A moment bootstrap for the extended Hubbard model of poly(vinylene amine)

An infinite chain of C2H3N units is modelled by one π orbital on each of the sites A, B (carbon); C (NH). Each cell's bonds, with the far end's cell offset in brackets, are of two types:
  α: A–B, with t = 2.6
  β: B–C, C–A(1), with t = 2.1
Each site has two bonds.

  H = Σ_bonds [−t T_ij + V q_i q_j] + Σ_sites [(U/2) q_i² + ε q_i],

with T_ij = Σ_σ (c†_iσ c_jσ + h.c.) and q_i = n_i − Z_i. Here V = 2 and U = 8; ε = 0, Z = 1 on A and B; ε = −1, Z = 2 on C. Energies are in eV. There are n = 4/3 electrons per site, or 4 per cell, and e is the ground-state energy per site. Which families of operators raise the lower bound on e most?

Bounds on e are rounded outwards (lower ones down, upper ones up). Gaps and percentages come from the rounded bounds.

For any operators O_a, the matrix ⟨O_a† O_b⟩ is positive semidefinite. The expectation values (moments) of a ground state averaged over the symmetries of H obey this. So the least energy of all symmetric moments that do, and that have the given density, is a lower bound, which a sum of squares certifies. Sites are named by position, so B1 is site B of cell 1. The equations of motion
  [c↑(A1), H] = −2.1 c↑(C0) + 8(n↓(A1) − ½) c↑(A1) − 2.6 c↑(B1) + 2 [q(C0) + q(B1)] c↑(A1),
  [c↑(C0), H] = −2.1 [c↑(B0) + c↑(A1)] − 9 c↑(C0) + 8(n↓(C0) − ½) c↑(C0) + 2 [q(B0) + q(A1)] c↑(C0)
suggest which O to try.

Positive density matrices on single bonds, kept throughout, give e ≥ −1.80185. At that optimum the amplitudes g = ⟨c†_i↑ c_j↑⟩ around site A have Σg² = 0.3870² + 0.2315² ≈ 0.203, within Pauli's limit ⟨n↑⟩(1 − ⟨n↑⟩) = 0.563 × 0.437 ≈ 0.246. Operators are taken from windows: those of radius 0 to 3, counted in bonds, around the site C0 hold 1, 3, 5 and 7 sites. Taking as O every c_i and c†_i in the largest window gives −1.65203. That optimum has Σg² = 0.384² + 0.175² ≈ 0.178. The site is empty, spin up, spin down or doubly occupied with probabilities 0.0895, 0.3658, 0.3658 and 0.1789, for which Cauchy–Schwarz allows 0.3658(√0.0895 + √0.1789)² ≈ 0.191. Adding b_iσ = (2n_i,−σ − 1)c_iσ gives −1.48886. With windows of radius 0, 1, 2 and 3 this bound is −1.80185, −1.68704, −1.49416 and −1.48886.

Upper bounds come from trial states. Uncorrelated sites, filled at random so as to minimize just the on-site terms, have energy 0. A Hartree–Fock state (local spins up to 0.23, hardly any net spin) gives e ≤ −1.10803. Matrix-product states of bond dimension 16 and 40 give e ≤ −1.33713 and −1.33715. A gap is the distance from a lower bound to −1.33715, relative to the energy 1.33715 gained over the uncorrelated sites.

Each round now tries every remaining family and keeps the best. One-site operators fill the window of radius 3, and the others that of radius 2, which has 4 bonds. Here a pair i, j is a bond; a triple i, j, k is any three connected sites; l is two bonds from i; ñ_i = n_i − 1; S is the spin. Adjoints and all spin components are included. The 3-site ρ is the density matrix of the sites A0 B0 C0 and B0 C0 A1. A ground state also has ⟨[H, O]⟩ = 0, which is tried for number-conserving O of low degree whose equation needs no new moments. Each entry is the rise of the rounded lower bound, in percent of the distance 0.15171 from −1.48886 to the upper bound, and 0 stands for anything under 0.05.
family | new moments at first | round 1 | round 2 | round 3 | round 4 | round 5 | round 6
{n_i, n_i², S_i, c†_i c_j} | 77 | 55.4 | 0.2 | 0.5 | 0 | 0 | 0
{c_i c_i, c_i c_j} | 25 | 10.1 | 1.4 | 0.6 | 0 | 0 | 0
ñ_i c_j | 51 | 76.7 | kept | kept | kept | kept | kept
S_i c_j | 58 | 40.3 | 9.6 | 6.3 | kept | kept | kept
c†_i c_j c_j | 50 | 11.7 | 5.2 | 3.6 | 1.0 | kept | kept
S_i b_j | 58 | 32.0 | 5.8 | 3.9 | 0.8 | 0.5 | kept
c†_i c_j c_k | 142 | 11.5 | 10.1 | kept | kept | kept | kept
ñ_i ñ_j c_k | 129 | 0.6 | 1.7 | 1.0 | 0.1 | 0.1 | 0.2
c†_i c_l | 13 | 0 | 0 | 0 | 0 | 0 | 0
c_i c_l | 8 | 0 | 0 | 0 | 0 | 0 | 0
S_i c_l | 47 | 4.6 | 2.2 | 2.9 | 0.5 | 0.4 | 0.4
3-site ρ | 121 | 65.2 | 9.5 | 4.4 | 0.6 | 0.3 | 0.3
⟨[H, O]⟩ = 0 | 0 | no equations | 1.1 | 1.1 | 0.4 | 0.4 | 0.5
Once ñ_i c_j is in, the gain from ⟨[H, O]⟩ = 0 grows from 0% to 1.1%. Once ñ_i c_j is in, the gain from ñ_i ñ_j c_k grows from 0.6% to 1.7%. Most of what 3-site ρ offered in round 1 is also supplied by ñ_i c_j. Most of what {n_i, n_i², S_i, c†_i c_j} offered in round 1 is also supplied by ñ_i c_j.

In the ladder each row adds to those above it. The last columns are some uncertified means at one optimum. Sums and limits use their unrounded values.
added | moments | largest matrix | seconds for this solve alone | lower bound | gap | q_i² on A and B | q_i² on C | T_ij on α | T_ij on β | q_i q_j on β | Σg² | its Cauchy–Schwarz limit
bonds only | 22 | 4 | <0.1 | −1.80185 | 35% | 0.312 | 0.255 | 1.548 | 0.926 | −0.221 | 0.203 | 0.206
c_i | 30 | 7 | <0.1 | −1.65203 | 24% | 0.268 | 0.179 | 1.535 | 0.699 | −0.179 | 0.178 | 0.191
b_i | 50 | 14 | <0.1 | −1.48886 | 11% | 0.286 | 0.212 | 1.513 | 0.655 | −0.195 | 0.170 | 0.197
ñ_i c_j | 101 | 22 | 0.1 | −1.37250 | 2.6% | 0.275 | 0.132 | 1.594 | 0.516 | −0.062 | 0.176 | 0.197
c†_i c_j c_k | 273 | 40 | 0.5 | −1.35725 | 1.5% | 0.281 | 0.126 | 1.611 | 0.500 | −0.058 | 0.178 | 0.200
S_i c_j | 348 | 48 | 0.7 | −1.34771 | 0.79% | 0.285 | 0.118 | 1.629 | 0.481 | −0.052 | 0.180 | 0.202
c†_i c_j c_j | 421 | 56 | 1 | −1.34618 | 0.68% | 0.285 | 0.117 | 1.632 | 0.478 | −0.051 | 0.181 | 0.202
S_i b_j | 560 | 64 | 2 | −1.34545 | 0.62% | 0.285 | 0.116 | 1.635 | 0.477 | −0.050 | 0.181 | 0.202
⟨[H, O]⟩ = 0 | 560 | 64 | 2 | −1.34473 | 0.57% | 0.285 | 0.115 | 1.638 | 0.473 | −0.048 | 0.182 | 0.202
all the others at once | 869 | 79 | 4 | −1.34367 | 0.49% | 0.284 | 0.114 | 1.640 | 0.470 | −0.047 | 0.182 | 0.202

From the bound −1.34473 after round 6, leaving out c_i costs 0.01153; c†_i c_j c_k costs 0.00580; ñ_i c_j costs 0.00563; b_i costs 0.00430; S_i c_j costs 0.00329; c†_i c_j c_j costs 0.00114; S_i b_j costs 0.00079; ⟨[H, O]⟩ = 0 costs 0.00072.

The gap 0.00652 of the best bound splits among the terms of H by the difference of their uncertified means:
term | coefficient per site | mean in the bound | in the best trial state | part of the gap
q_i² on A and B | 8/3 | 0.28437 | 0.28184 | −0.00675
q_i² on C | 4/3 | 0.11409 | 0.10823 | −0.00781
q_i on C | −1/3 | −0.11112 | −0.10565 | −0.00182
T_ij on α bonds | −13/15 | 1.63986 | 1.64484 | −0.00432
q_i q_j on α bonds | 2/3 | −0.22320 | −0.22417 | −0.00065
T_ij on β bonds | −1.4 | 0.47020 | 0.45354 | 0.02332
q_i q_j on β bonds | 4/3 | −0.04713 | −0.04374 | 0.00452
These approximate parts add up to 0.00649.

Result: −1.34367 ≤ e ≤ −1.33715 eV, a gap of 0.49%. The best mean-field energy found, −1.10803, is too high by 0.22912 to 0.23564.